Testing 13 moments of four fermion modes

The c are fermion operators, and n = c†c. Does any state have these means?
  (a) ⟨n₁⟩ = 0.3, ⟨n₂⟩ = 0.96, ⟨n₃⟩ = 0.3, ⟨n₄⟩ = 0.64, ⟨n₁n₄⟩ = 0, ⟨n₂n₃⟩ = 0.16, ⟨n₂n₄⟩ = 0.24, ⟨c†₁c₂⟩ = 0.08, ⟨c†₁c₄⟩ = 0.32, ⟨c†₂c₄⟩ = −0.1, ⟨n₄c†₁c₂⟩ = 0, ⟨n₄c†₂c₃⟩ = 0, ⟨c†₁c†₂c₄c₃⟩ = −0.2
  (b) ⟨n₁⟩ = 0.7, ⟨n₂⟩ = 0.15, ⟨n₃⟩ = 0.7, ⟨n₄⟩ = 0.45, ⟨n₁n₄⟩ = 0.2, ⟨n₂n₃⟩ = 0.05, ⟨n₂n₄⟩ = 0.05, ⟨c†₁c₂⟩ = −0.05, ⟨c†₁c₄⟩ = −0.35, ⟨c†₂c₄⟩ = 0.2, ⟨n₄c†₁c₂⟩ = 0.1, ⟨n₄c†₂c₃⟩ = −0.1, ⟨c†₁c†₂c₄c₃⟩ = −0.1
  (c) ⟨n₁⟩ = 0.9, ⟨n₂⟩ = 0.5, ⟨n₃⟩ = 0.4, ⟨n₄⟩ = 0.1, ⟨n₁n₄⟩ = 0.1, ⟨n₂n₃⟩ = 0.1, ⟨n₂n₄⟩ = 0.1, ⟨c†₁c₂⟩ = 0, ⟨c†₁c₄⟩ = 0, ⟨c†₂c₄⟩ = −0.2, ⟨n₄c†₁c₂⟩ = 0, ⟨n₄c†₂c₃⟩ = −0.1, ⟨c†₁c†₂c₄c₃⟩ = 0
  (d) ⟨n₁⟩ = 0.2, ⟨n₂⟩ = 0.5, ⟨n₃⟩ = 0.4, ⟨n₄⟩ = 0.9, ⟨n₁n₄⟩ = 0.1, ⟨n₂n₃⟩ = 0, ⟨n₂n₄⟩ = 0.4, ⟨c†₁c₂⟩ = 0.2, ⟨c†₁c₄⟩ = −0.2, ⟨c†₂c₄⟩ = 0.1, ⟨n₄c†₁c₂⟩ = 0.2, ⟨n₄c†₂c₃⟩ = 0.4, ⟨c†₁c†₂c₄c₃⟩ = 0.2

(a) For A = x₁·c†₂c₃ + x₂·c†₄c₁ + x₃·c†₄c₂ + x₄·n₄ with real x, every state has ⟨A†A⟩ = xᵀMx ≥ 0 (the G condition). Here Mᵢⱼ is the real part of ⟨Oᵢ†Oⱼ⟩, for the operators O in A. The given means are real, so the adjoint of each operator has the same mean:
  M₁₁ = ⟨n₃⟩ − ⟨n₂n₃⟩; M₁₂ = −⟨c†₁c†₂c₄c₃⟩; M₁₃ = 0; M₁₄ = ⟨n₄c†₂c₃⟩
  M₂₂ = ⟨n₁⟩ − ⟨n₁n₄⟩; M₂₃ = ⟨c†₁c₂⟩ − ⟨n₄c†₁c₂⟩; M₂₄ = ⟨c†₁c₄⟩
  M₃₃ = ⟨n₂⟩ − ⟨n₂n₄⟩; M₃₄ = ⟨c†₂c₄⟩
  M₄₄ = ⟨n₄⟩
With the given numbers, M = [[0.14, 0.2, 0, 0], [0.2, 0.3, 0.08, 0.32], [0, 0.08, 0.72, −0.1], [0, 0.32, −0.1, 0.64]]. No principal 2 × 2 minor is negative. Completing squares,
  50xᵀMx = (1/7)(7x₁ + 10x₂)² + (1/35)(5x₂ + 28x₃ + 112x₄)² + (1/340)(68x₃ − 473x₄)² − (66941/68)x₄².

The squared forms are independent, so a negative coefficient makes xᵀMx negative for some x, and no state has these means. For example, A = n₄ + c†₂c₃ − 2c†₄c₁ demands 4⟨n₁⟩ + ⟨n₃⟩ + ⟨n₄⟩ − 4⟨c†₁c₄⟩ − 4⟨n₁n₄⟩ − ⟨n₂n₃⟩ + 2⟨n₄c†₂c₃⟩ + 4⟨c†₁c†₂c₄c₃⟩ ≥ 0, but 4·0.3 + 0.3 + 0.64 − 4·0.32 − 0.16 + 4·(−0.2) = −0.1.

(b) With the given numbers, M = [[0.65, 0.1, 0, −0.1], [0.1, 0.5, −0.15, −0.35], [0, −0.15, 0.1, 0.2], [−0.1, −0.35, 0.2, 0.45]]. Completing squares,
  20xᵀMx = (1/2)(−3x₂ + 2x₃ + 4x₄)² + (−2x₁ − x₂ + x₄)² + 9x₁² + (9/2)x₂².

No square has a negative coefficient, which proves nothing by itself. But the means are those of −|1100⟩ + 3|1010⟩ − 2|1001⟩ − |0110⟩ − |0101⟩ + 2|0011⟩ (created in the order of the modes), of squared norm 20.

(c) With the given numbers, M = [[0.3, 0, 0, −0.1], [0, 0.8, 0, 0], [0, 0, 0.4, −0.2], [−0.1, 0, −0.2, 0.1]]. Completing squares,
  10xᵀMx = 8x₂² + (2x₃ − x₄)² + (1/3)(3x₁ − x₄)² − (1/3)x₄².

No state has these means: A = 2n₄ + c†₂c₃ + c†₄c₂ demands ⟨n₂⟩ + ⟨n₃⟩ + 4⟨n₄⟩ + 4⟨c†₂c₄⟩ − ⟨n₂n₃⟩ − ⟨n₂n₄⟩ + 4⟨n₄c†₂c₃⟩ ≥ 0, but 0.5 + 0.4 + 4·0.1 + 4·(−0.2) − 0.1 − 0.1 + 4·(−0.1) = −0.1.

(d) With the given numbers, M = [[0.4, −0.2, 0, 0.4], [−0.2, 0.1, 0, −0.2], [0, 0, 0.1, 0.1], [0.4, −0.2, 0.1, 0.9]]. Completing squares,
  10xᵀMx = (x₃ + x₄)² + (−2x₁ + x₂ − 2x₄)² + 4x₄².

The means pass, and are those of |1100⟩ + |1001⟩ + 2|0101⟩ + 2|0011⟩, of squared norm 10.